Is there a gap in a qutrit chain with the move 02 ↔ 11?

Each site of an infinite chain has the states |0⟩, |1⟩, |2⟩, and H = Σhᵢ, where hᵢ acts on 2 consecutive sites as P₁ + 2P₂, with orthogonal projectors on
P₁: |02⟩ − 2|11⟩
P₂: the span of |21⟩, |22⟩
Bound Δ, the infimum of the positive spectrum over all finite defects and domain walls between zero-energy states.

All bounds are rounded outwards (lower ones down, upper ones up). The percentage width comes from the printed bounds.

The moves conserve the count N(1) + 2N(2). Up to period 3, the repeating patterns on which no term acts are 0, 01, 001 and 012.

Upper bounds. H maps a finite defect in such patterns only to other shapes and positions of it, and any positive level among these is at least Δ. A search of thousands of defects for low levels gave these examples:
- …000 22 000… and …000 112 000… form a closed class, which stays in place. On it 5H = [[11,−2], [−2,4]]. Here the lowest level is (15 − √65)/10 ≤ 0.6938.
- …000 1202 000… and …000 1211 000… form a closed class, which stays in place. On it 5H = [[1,−2], [−2,14]]. Here the lowest level is (15 − √185)/10 ≤ 0.1399.
- …000 21 000…, …000 111 000… and …000 102 000… form a closed class, which stays in place. On it 5H = [[11,−2,0], [−2,8,−2], [0,−2,1]]. Here the lowest level is at most 0.0885537, a root of 25x³ − 100x² + 99x − 8.

On 3 sites, h₁+h₂ splits the strings on which it acts into connected classes:
002 011 (and 1 more with this spectrum): [[1,−2], [−2,4]]/5, eigenvalues 0, 1
021 102 111: [[11,0,−2], [0,1,−2], [−2,−2,8]]/5, characteristic polynomial 25x³ − 100x² + 99x − 8, eigenvalues 0.0886, 1.50, 2.42
022 112: [[11,−2], [−2,4]]/5, characteristic polynomial 5x² − 15x + 8, eigenvalues (15 − √65)/10, (15 + √65)/10
121 (and 4 more with this spectrum): 2
202 211: [[1,−2], [−2,14]]/5, characteristic polynomial 5x² − 15x + 2, eigenvalues (15 − √185)/10, (15 + √185)/10
221 (and 1 more with this spectrum): 4

Lower bounds. Let εₘ be the least nonzero level of m consecutive terms with open ends. Terms more than 1 apart commute, so their products are ≥ 0, and ‖h‖ ≤ 2. Squaring the block and adding its translates, as Knabe did, then gives Δ ≥ (mεₘ − 2)/(m − 1), which no length below makes positive. More flexibly, a semidefinite program makes Σᵢⱼhᵢhⱼ/(m − |i − j|) − γΣhᵢ/m + Y⊗1 − 1⊗Y ≥ 0 on the block, where Y acts on the excited states of m − 1 terms, within each class of strings that they connect. Over all translates Y cancels and only distant products are missing, so H² ≥ γH and Δ ≥ γ.
m | largest matrix | εₘ ≥ | in the class of | unknowns in Y | γ | seconds
2 | 3 | 0.0885 | 021 | 3 | fails (≈ −0.94) | 0.02
3 | 5 | 0.0885 | 0021 | 21 | 0.0885536 | 0.1
4 | 8 | 0.0885 | 00021 | – | not run | 0.04
5 | 13 | 0.0885 | 000021 | – | not run | 0.1
6 | 21 | 0.0885 | 0000021 | – | not run | 0.3
7 | 34 | 0.0885 | 00000021 | – | not run | 0.7

What mattered at m = 3. Each version of that inequality is limited by a worst block state (uncertified), whose products at distance 0, 1, … add up to about the best γ, in units of its energy. With Y = 0 it has 19, 50, 31% of its energy on successive terms (averaged over degenerate states), whereas Y forces equal shares.
version | % of its energy in the leading parts of h | products by distance | γ
Y = 0 | P₁: 63, P₂: 37 | 1.373, −1.835, ≈0 | none
no products beyond distance 1 | P₁: 66, P₂: 34 | 1.3351, −1.2476 | 0.0874
full | P₁: 94, P₂: 6 | 1.0582, −0.9697, ≈0 | 0.0885536

So 0.0885536 ≤ Δ ≤ 0.0885537, a width of under 0.001% of the upper bound.